The one-dimensional soft-Coulomb model of [H–He–He–H]³⁺

Three electrons on a continuous line repel by w(r) = 1/√(r² + 2.25), in atomic units. Fixed nuclei of charges 1, 2, 2 and 1 at x = −3.25, −1.75, 1.25 and 3.25 attract each with v(x) = −1/√((x + 3.25)² + 2.25) − 2/√((x + 1.75)² + 2.25) − 2/√((x − 1.25)² + 2.25) − 1/√((x − 3.25)² + 2.25). E is the lowest doublet. Nuclear repulsion is not included.

Bounds, including those on v, orbital energies and Onsager's cost, are rounded outwards (lower ones down, upper ones up). Gaps and the percentage recovered come from the printed numbers.

Cutting the line at ±9 with Neumann conditions can only lower E, and v ≥ −0.713 outside. With one, two or three electrons out there, their repulsion dropped and the rest bounded as below, the energy is at least −4.391 − 0.713 = −5.104, −2.417 − 2 × 0.713 = −3.843 or −3 × 0.713 = −2.139. So a lower bound for |x| < 9 holds on the whole line, up to −5.104.

At the nuclei, v(−3.25) = −2/3 − 2/√4.5 − 2/√22.5 − 1/√44.5 = −2.181, v(−1.75) = −1/√4.5 − 4/3 − 2/√11.25 − 1/√27.25 = −2.593, v(1.25) = −1/√22.5 − 2/√11.25 − 4/3 − 1/√6.25 = −2.540 and v(3.25) = −1/√44.5 − 2/√27.25 − 2/√6.25 − 2/3 = −2.000. Inside the cuts, orbitals 1 to 5 have energies of at least −2.4161, −2.1673, −1.8028, −1.4972, −1.2063. Dropping w gives E ≥ −2 × 2.4161 − 2.1673 = −6.9995.

Onsager: w is positive definite, so the three electrons with countercharges 0.4, 1.1, 1.1 and 0.3 at −3.25, −1.75, 1.25 and 3.25 have energy ≥ 0, self-terms included. In place of their repulsion, v becomes −0.6/√((x + 3.25)² + 2.25) − 0.9/√((x + 1.75)² + 2.25) − 0.9/√((x − 1.25)² + 2.25) − 0.7/√((x − 3.25)² + 2.25), at a cost of ½(3 + 0.4² + 1.1² + 1.1² + 0.3²)w(0) + 0.44w(1.5) + 0.33w(2) + 1.21w(3) + 0.44w(4.5) + 0.33w(5) + 0.12w(6.5) ≤ 2.765. The new levels inside the cuts give E ≥ −2 × 1.182 − 1.011 − 2.765 = −6.140, recovering 75% of w's effect (about 1.15).

A preliminary trial state gives E ≤ −5.85. Bazley's inequality w ≥ P[P(w + c)⁻¹P]⁻¹P − c holds for any projection P and shift c > 0. If P keeps the orbital products with energy under the cutoff −5.85 + 3c, all others stay at or above −5.85, and a finite matrix gives the bound. Projected singly, the pairs in the orbitals (1,1,2), even or odd under exchange, would trade means for harmonic means:
pair | number | ⟨w⟩ | 1/⟨1/(w + 0.02)⟩ − 0.02
(1,1) even | 1 | 0.480 | 0.432
(1,2) odd | 1.5 | 0.417 − 0.095 ≈ 0.322 | 0.294
(1,2) even | 0.5 | 0.417 + 0.095 ≈ 0.512 | 0.472
First order is about −6.9995 + 0.480 + 1.5 × 0.322 + 0.5 × 0.512 ≈ −5.781. The cutoff −5.79 keeps 13 doublets and gives −5.861. The best trial state's main configurations in the first eight orbitals have these uncertified weights.
orbitals | energy | in that matrix's lowest state | in the best trial state
(1,1,2) | −2 × 2.4161 − 2.1673 = −6.9995 | 0.8984 | 0.8919
(1,2,3) | −2.4161 − 2.1673 − 1.8028 = −6.3862 | 0.0694 | 0.0701
(1,1,4) | −2 × 2.4161 − 1.4972 = −6.3294 | 0.0262 | 0.0294
(1,1,3) | −2 × 2.4161 − 1.8028 = −6.6350 | 0.0049 | 0.0048
(2,3,3) | −2.1673 − 2 × 1.8028 = −5.7729 | left out | 0.0009
(1,3,4) | −2.4161 − 1.8028 − 1.4972 = −5.7161 | left out | 0.0006
(1,2,5) | −2.4161 − 2.1673 − 1.2063 = −5.7897 | left out | 0.0005
all others | – | 0.0011 | 0.0018

Rayleigh–Ritz with walls at ±9 gives upper bounds, and gaps are relative to w's effect, 1.15.
c | cutoff | Neumann states | lower | upper | gap | time
0.02 | −5.79 | 13 | −5.861 | −5.846 | 1.3% | 30 ms
0.2 | −5.25 | 34 | −5.8522 | −5.8488 | 0.30% | 30 ms
0.5 | −4.35 | 103 | −5.85047 | −5.84997 | 0.043% | 50 ms
1 | −2.85 | 340 | −5.850190 | −5.850112 | 0.0068% | 90 ms
2 | 0.15 | 1187 | −5.8501390 | −5.8501323 | 0.00058% | 0.69 s
With fewer states, Neumann cuts at ±4 give −5.964 inside but only −6.271 outside, and walls there give −5.729. Neumann cuts at ±6 give −5.853 inside and −5.531 outside, and walls there give −5.848. Altogether −5.8501390 ≤ E ≤ −5.8501323.

Moving the four nuclei gives:
spacings | nuclear repulsion | that plus E
0.5, 2, 1 | 5.5192 | [−1.29305, −1.29301]
1, 2.5, 1.5 | 4.6092 | [−1.69672, −1.69669]
1.5, 3, 2 | 3.890052503 | [−1.9600865, −1.9600797]
2, 3.5, 2.5 | 3.3335 | [−2.12082, −2.12075]
3, 4.5, 3.5 | 2.5621 | [−2.26553, −2.26539]
The total falls at each step outwards.